Chiral XY chain in the potential 1.5(1 − cos x) + 0.1(1 − cos 2x)

An infinite classical chain has planar spins at angles xᵢ, and H = Σ [W(xᵢ₊₁ − xᵢ) + V(xᵢ)], with W(d) = 1 − cos(d − a) and V(x) = 1.5(1 − cos x) + 0.1(1 − cos 2x). Bound the least energy per site, E₀, over all configurations and mean twists, for a = 50°, 60°, 95°, 125°, 140° and 170°.

Bounds are rounded outwards (lower ones down, upper ones up) after allowing for numerical error, so even a round value can move by one in the last place. Gaps come from the printed bounds.

Give the link from x to y the energy W(y − x) + (V(x) + V(y))/2 + u(y) − u(x). For any bounded u the last two terms telescope, so the cheapest link bounds E₀ from below. The symmetry (x, y) → (−y, −x) allows an odd u, so take u = Σ bₘ sin mx, with m = 1 to n. A linear program chooses the bₘ, and interval arithmetic on a refined grid, with a bound on the curvature between its points, proves each minimum. By periodicity only |y − x − a| ≤ π matters.

For a = 50°, the trial state, from a search of periodic ones, has every x = 0°. It gives E₀ ≤ 0.35722. With u = 0 a cheapest link runs from about −17° to 17°, and changes sin x by 0.58, which a chain cannot do on average. Percentages are relative to the upper bound.

n | bₘ | lower bound | gap
0 | – | 0.121 | 66%
1 | 0.77 | 0.35720 | 0.0056%

For a = 60°, the trial state has every x = 0°. It gives E₀ ≤ 0.50001. With u = 0 a cheapest link runs from about −20° to 20°, and changes sin x by 0.68.

n | bₘ | lower bound | gap
0 | – | 0.173 | 65%
1 | 0.87 | 0.49999 | 0.0040%

For a = 95°, the trial state has every x = 0°. It gives E₀ ≤ 1.08716. With u = 0 a cheapest link runs from about −33° to 33°, and changes sin x by 1.1.

n | bₘ | lower bound | gap
0 | – | 0.426 | 61%
1 | 0.76 | 1.0312 | 5.1%
2 | 0.76, 0.12 | 1.08713 | 0.0028%

For a = 125°, the trial state takes x = 0°, 85.8°, 274.2° and repeats 360° further on, a mean step of 120°. It gives E₀ ≤ 1.39350, while states with mean steps of 102.9° and 90° lie 1.3% and 2.7% higher (such comparisons use unrounded energies, and omit rivals with periods over 7 sites, which can lie closer or slightly lower). With u = 0 a cheapest link runs from about −43° to 43°, and changes sin x by 1.4.

n | bₘ | lower bound | gap
0 | – | 0.718 | 48%
1 | 0.43 | 1.254 | 10%
2 | 0.370, 0.101 | 1.3713 | 1.6%
3 | 0.388, 0.076, 0.025 | 1.39316 | 0.024%

For a = 140°, the trial state takes x = 29.5°, 180°, 330.5°, 423.8°, 614.6°, 720°, 825.4°, 1016.2° and repeats 1080° further on, a mean step of 135°. It gives E₀ ≤ 1.42543, while states with mean steps of 144° and 120° lie 0.17% and 1.5% higher. With u = 0 a cheapest link runs from about −49° to 49°, and changes sin x by 1.5.

n | bₘ | lower bound | gap
0 | – | 0.886 | 38%
1 | 0.3 | 1.317 | 7.6%
2 | 0.243, 0.080 | 1.3992 | 1.8%
3 | 0.2636, 0.0626, 0.0258 | 1.41582 | 0.67%
5 | not listed | 1.42237 | 0.21%
8 | not listed | 1.42412 | 0.092%

For a = 170°, the trial state takes x = 64.9°, 295.1° and repeats 360° further on, a mean step of 180°. It gives E₀ ≤ 1.39733, while states with mean steps of 154.3° and 144° lie 5.1% and 8.2% higher. With u = 0 a cheapest link runs from about −61° to 61°, and changes sin x by 1.7.

n | bₘ | lower bound | gap
0 | – | 1.256 | 10%
1 | 0.073 | 1.3832 | 1.0%
2 | 0.021, 0.062 | 1.39602 | 0.094%

The lower bounds took 4 s.